Closed-walk bounds for the Γ-matrix Kitaev model on the stacked kagome lattice, K = (3, 1)

Eight-level systems, each with seven anticommuting Hermitian matrices Γ that square to 1, sit on the infinite stacked kagome lattice (identical layers directly above each other). Its 3D cell has three sites (A1 to A3), and A2(0,1,0) is A2 shifted by (0,1,0) cells. Each cell's nine bonds form two symmetry classes:
class 1, K₁ = 3: A1–A2, A1–A2(0,1,0), A1–A3, A1–A3(−1,1,0), A2–A3, A2–A3(−1,0,0) (in a layer, making sheets)
class 2, K₂ = 1: A1–A1(0,0,1), A2–A2(0,0,1), A3–A3(0,0,1) (between layers, making chains)
A site uses a different Γ for each of its bonds in H = Σ K ΓᵢΓⱼ. Bound the ground-state energy per site, e, without assuming a flux sector.

Bounds are rounded outwards (lower ones down, upper ones up), and any percentage after “over” down. Gaps come from the printed bounds.

Kitaev's mapping turns H into free Majorana fermions with conserved bond signs uᵢⱼ = −uⱼᵢ = ±1. For the best signs, e = −⟨|ε|⟩/2, averaged over the eigenvalues ε of Mᵢⱼ = iKuᵢⱼ. Row sums show |ε| ≤ 14. The moments μₙ = ⟨εⁿ⟩ count closed walks, and odd loops cancel against their reverses. Let w₁, w₂, w₃, w₄, w₅, w₆ be the mean product of iu around these loops, from −1 (π flux) to 1:
w₁: A1–A2–A2(0,0,1)–A1(0,0,1), six squares a cell
w₂: A1–A3–A2(1,0,0)–A1(1,0,0)–A3(0,1,0)–A2(0,1,0), one hexagon a cell
w₃: A1–A2–A2(0,0,1)–A1(0,0,1)–A2(0,1,1)–A2(0,1,0), six hexagons a cell
w₄: A1–A3–A3(0,0,1)–A1(0,0,1)–A2(0,1,1)–A2(0,1,0), six hexagons a cell
w₅: A1–A2–A2(0,0,1)–A1(0,0,1)–A3(0,0,1)–A3, six hexagons a cell
w₆: A1–A2–A2(0,0,1)–A2(0,0,2)–A1(0,0,2)–A1(0,0,1), six hexagons a cell
With ΣK² = 38 at A1,
  μ₂ = 38
  μ₄ = 2562 + 144w₁
  μ₆ = 202952 + 28512w₁ + 2916w₂ + 1944w₃ + 1944w₄ + 1944w₅ + 216w₆
  μ₈ = 17403874 + 4215168w₁ + 676512w₂ + 495072w₃ + 495072w₄ + 448416w₅ + 61920w₆ + 1085040v
where −1 ≤ v ≤ 1 averages the 273 further loops a cell that 8 steps can trace.

Cauchy–Schwarz gives e ≥ −√μ₂/2 ≥ −3.0823. An even polynomial that touches t = |ε| from above at 4 and 9 uses more:
  265680 + 26365t² − 230t⁴ + t⁶ − 158184t = (t − 4)²(t − 9)²(205 + 26t + t²) ≥ 0.
Averaging gives 158184⟨|ε|⟩ ≤ 881242 − 4608w₁ + 2916w₂ + 1944w₃ + 1944w₄ + 1944w₅ + 216w₆, which is at most 894814, at w₁ = −1, w₂ = 1, w₃ = 1, w₄ = 1, w₅ = 1 and w₆ = 1. So e ≥ −447407/158184 > −2.8284.

For a trial sector, take u = 1 along each bond as listed, but −1 on A1–A2, A2–A3, A1(0,0,1)–A3(0,0,1), A1(0,0,1)–A3(−1,1,1), A2(0,0,1)–A3(−1,0,1), A1(0,1,0)–A2(0,2,0), A1(0,1,0)–A3(−1,2,0), A2(0,1,0)–A2(0,1,1), A1(0,1,1)–A3(0,1,1) and A2(0,1,1)–A2(0,1,2), repeated by (1,0,0), (1,−2,0) and (0,0,2). Then w₁ = −1, w₂ = 1, w₃ = 1, w₄ = 1, w₅ = 1 and w₆ = 1, and this sector has μ₄ = 2418 and μ₆ = 183404. Hölder's inequality gives e ≤ −√(μ₂³/μ₄)/2 ≤ −2.3818, and polynomials under |ε| of degree 8 and 32 give −2.7370 and −2.8088. An uncertified band sum is −2.8089.

Any even polynomial above |ε| on [0, 14] bounds e from below once every loop is given its worst flux. A linear program picks one of each degree, and Sturm's theorem checks it. The last two columns describe the uncertified optimum, and like the gap they use the loop relations.
degree | loop types | e ≥ | with loop relations | relative gap to −2.8088 | touches at t | w₁, w₂, w₃, w₄
2 | 0 | −3.0823 | −3.0823 | 9.7% | 6.2 | –
4 | 1 | −2.9781 | −2.9781 | 6.0% | 5.6, 14.0 | −1
6 | 6 | −2.8277 | −2.8277 | 0.67% | 3.8, 8.9 | −1, 1, 1, 1
8 | 31 | −2.8277 | −2.8245 | 0.56% | 3.8, 8.9, 14.0 | −1, 1, 1, 1
10 | 232 | −2.8277 | −2.8134 | 0.16% | 3.4, 6.6, 9.2 | −0.96, 1, 1, 1
The 4913 loop relations at degree 10 are among the linear inequalities that follow when two loops' signs fix that of a third.

The best lower bound is the table's entry for degree 10 with loop relations, from a separate polynomial that isn't printed. So −2.8134 ≤ e ≤ −2.8088. At degree 10 with the loop relations, w₁ ≥ −0.78 would force e ≥ −2.8085, so over 89% of those squares have π flux; and w₂ ≤ 0.65 would force e ≥ −2.8086, so over 82% of those hexagons have zero flux; and w₃ ≤ 0.73 would force e ≥ −2.8085, so over 86% of those hexagons have zero flux. Only w₁, w₂ and w₃ were tested in this way.